Contact forces on a line: energy bounds for ABC with masses 1 : 1 : 2

Particles on a continuous line, at zero total momentum, have H = Σpᵢ²/2mᵢ − Σgᵢⱼ δ(xᵢ − xⱼ), with ħ = 1, masses m_A = 1, m_B = 1 and m_C = 2, and couplings g_AC = 2, g_BC = 3 and g_AB = 1, 2 or 5. Bound the bottom E of the spectrum of ABC, and test its stability.

Bounds given as decimals are rounded outwards (lower ones down, upper ones up), and decimal values of ε down. Percentages come from the printed numbers.

Pairs. If the kinetic energy is shared out as Σaᵢⱼpᵢⱼ², with pᵢⱼ conjugate to xᵢ − xⱼ, each attractive pair contributes at least −g²/4a. With μ the reduced mass, the naive a = 1/(4μ) drops the pairs' overall motion, and Hall and Post's a = (mᵢ + mⱼ)/(2μΣm) does not. Their optimized version also mixes spectators' momenta into each pᵢⱼ (particles are numbered alphabetically). Percentages are gaps to the best upper bound, relative to its size.
For g_AB = 1, the attractive pairs AB, AC and BC get a = (1/2, 3/8, 3/8) and E ≥ −1/2 − 8/3 − 6 = −55/6 (68%), or a = (1/2, 9/16, 9/16) and E ≥ −1/2 − 16/9 − 4 = −113/18 (15%). With p₁₂ = (p₁ − p₂)/2 − (7/50)p₃, p₁₃ = (p₁ − p₃)/2 − (3/10)p₂ and p₂₃ = (p₂ − p₃)/2 − (5/26)p₁, the shares can be a = (0.31493, 0.55596, 0.68694), rounded down, and E ≥ −5.868 (7.4%).
For g_AB = 2, the attractive pairs AB, AC and BC get a = (1/2, 3/8, 3/8) and E ≥ −2 − 8/3 − 6 = −32/3 (55%), or a = (1/2, 9/16, 9/16) and E ≥ −2 − 16/9 − 4 = −70/9 (13%). With p₁₂ = (p₁ − p₂)/2 − (1/12)p₃, p₁₃ = (p₁ − p₃)/2 − (1/5)p₂ and p₂₃ = (p₂ − p₃)/2 − (1/8)p₁, the shares can be a = (0.52132, 0.48601, 0.61575), rounded down, and E ≥ −7.630 (11%).
For g_AB = 5, the attractive pairs AB, AC and BC get a = (1/2, 3/8, 3/8) and E ≥ −25/2 − 8/3 − 6 = −127/6 (56%), or a = (1/2, 9/16, 9/16) and E ≥ −25/2 − 16/9 − 4 = −329/18 (35%). With p₁₂ = (p₁ − p₂)/2 − (1/18)p₃, p₁₃ = (p₁ − p₃)/2 and p₂₃ = (p₂ − p₃)/2 + (1/18)p₁, the shares can be a = (0.8147, 0.3431, 0.5032), rounded down, and E ≥ −15.06 (11%).

Orderings. Cut space into the orderings of the particles, and split each contact's g into shares y and y′ for the two orderings that meet there. In one ordering, give the particles numbers u that step up by y from left to right. Completing the squares |∂ᵢΨ + 2mᵢuᵢΨ|², with Σmu shifted to 0, absorbs those shares and leaves the energy ε = −2[Σmu² − (Σmu)²/Σm], so E ≥ min ε. One choice is y = g/2. Another is Barta's, 2mᵢuᵢ = −∂ᵢ ln ψ for ψ = exp(−Σκᵢⱼ|xᵢ − xⱼ|) with κ = μg, and then ε is ψ's local energy. Mirror images are counted together.
For g_AB = 1, κ = 1/2 (AB), 4/3 (AC) and 2 (BC).
ordering | ε for y = g/2 | 2mu from ψ | its ε
ABC | −51/8 | −11/6, −3/2, 10/3 | −67/12
ACB | −51/8 | −11/6, −2/3, 5/2 | −59/12
BAC | −27/8 | −5/2, −5/6, 10/3 | −25/4
Halving is limited by ABC, where u = (0, 1/2, 2) and E ≥ −2[33/4 − (9/2)²/4] = −51/8 (17%). Barta's choice is limited by BAC, and gives E ≥ −25/4 (14%).
For g_AB = 2, κ = 1 (AB), 4/3 (AC) and 2 (BC).
ordering | ε for y = g/2 | 2mu from ψ | its ε
ABC | −9 | −7/3, −1, 10/3 | −6
ACB | −51/8 | −7/3, −2/3, 3 | −22/3
BAC | −11/2 | −3, −1/3, 10/3 | −22/3
Halving is limited by ABC, where u = (0, 1, 5/2) and E ≥ −2[27/2 − 6²/4] = −9 (31%). Barta's choice is limited by ACB, and gives E ≥ −22/3 (6.6%).
For g_AB = 5, κ = 5/2 (AB), 4/3 (AC) and 2 (BC).
ordering | ε for y = g/2 | 2mu from ψ | its ε
ABC | −171/8 | −23/6, 1/2, 10/3 | −41/4
ACB | −51/8 | −23/6, −2/3, 9/2 | −211/12
BAC | −131/8 | −9/2, 7/6, 10/3 | −163/12
Halving is limited by ABC, where u = (0, 5/2, 4) and E ≥ −2[153/4 − (21/2)²/4] = −171/8 (58%). Barta's choice is limited by ACB, and gives E ≥ −211/12 (30%).

Best shares. Maximizing min ε, with y + y′ ≥ g at each contact, is a convex problem, whose solution is rounded here. The last column compares its multipliers with the orderings' probabilities in the best one-term trial state, each rounded so that they add up to 1. For g_AB = 1:
ordering | y | ε | probability
ABC | 0.222, 1.535 | −5.468 | 0.327 / 0.325
ACB | 0.83, 1.465 | −5.469 | 0.412 / 0.428
BAC | 0.778, 1.17 | −5.467 | 0.261 / 0.247
So E ≥ −5.469, and with six decimals in y, E ≥ −5.4678 (0.11%, 0.06 s).
For g_AB = 2:
ordering | y | ε | probability
ABC | 0.739, 1.411 | −6.887 | 0.322 / 0.333
ACB | 1.003, 1.589 | −6.891 | 0.397 / 0.391
BAC | 1.261, 0.997 | −6.888 | 0.281 / 0.276
So E ≥ −6.891, and with six decimals in y, E ≥ −6.8883 (0.10%, 0.02 s).
For g_AB = 5:
ordering | y | ε | probability
ABC | 2.31, 0.88 | −13.62 | 0.333 / 0.364
ACB | 1.55, 2.12 | −13.64 | 0.343 / 0.305
BAC | 2.69, 0.45 | −13.69 | 0.324 / 0.331
So E ≥ −13.69, and with six decimals in y, E ≥ −13.643 (0.57%, 0.02 s).

Upper bounds. The state exp(−Σ c × gap between neighbours) is continuous if each rate c depends only on the two groups that the gap separates, and an ordering then has weight Π1/c, as does its mirror image.
For g_AB = 1, ψ has c = 11/6 (A|BC), 5/2 (B|AC) and 10/3 (C|AB), and the weighted mean of its ε gives E ≤ −5.452. Rates (1.9, 2.5, 3.3) give −5.4580, and a sum of six such terms gives −5.4619 (0.6 s).
For g_AB = 2, ψ has c = 7/3 (A|BC), 3 (B|AC) and 10/3 (C|AB), and the weighted mean of its ε gives E ≤ −268/39. Rates (2.4, 2.9, 3.4) give −6.8767, and a sum of six such terms gives −6.8814 (0.6 s).
For g_AB = 5, ψ has c = 23/6 (A|BC), 9/2 (B|AC) and 10/3 (C|AB), and the weighted mean of its ε gives E ≤ −1129/84. Rates (3.9, 4.3, 3.6) give −13.513, and a sum of six such terms gives −13.566 (1.2 s).

Result. The same method bounds the fragments, whose energies are the break-up thresholds. For g_AB = 1, −5.4678 ≤ E ≤ −5.4619. The thresholds obey E(BC) ≥ −3, E(AC) ≥ −4/3 and E(AB) ≥ −1/4, so ABC is stable by at least 2.4. For g_AB = 2, −6.8883 ≤ E ≤ −6.8814. The thresholds obey E(BC) ≥ −3, E(AC) ≥ −4/3 and E(AB) ≥ −1, so ABC is stable by at least 3.8. For g_AB = 5, −13.643 ≤ E ≤ −13.566. The thresholds obey E(AB) ≥ −25/4, E(BC) ≥ −3 and E(AC) ≥ −4/3, so ABC is stable by at least 7.3.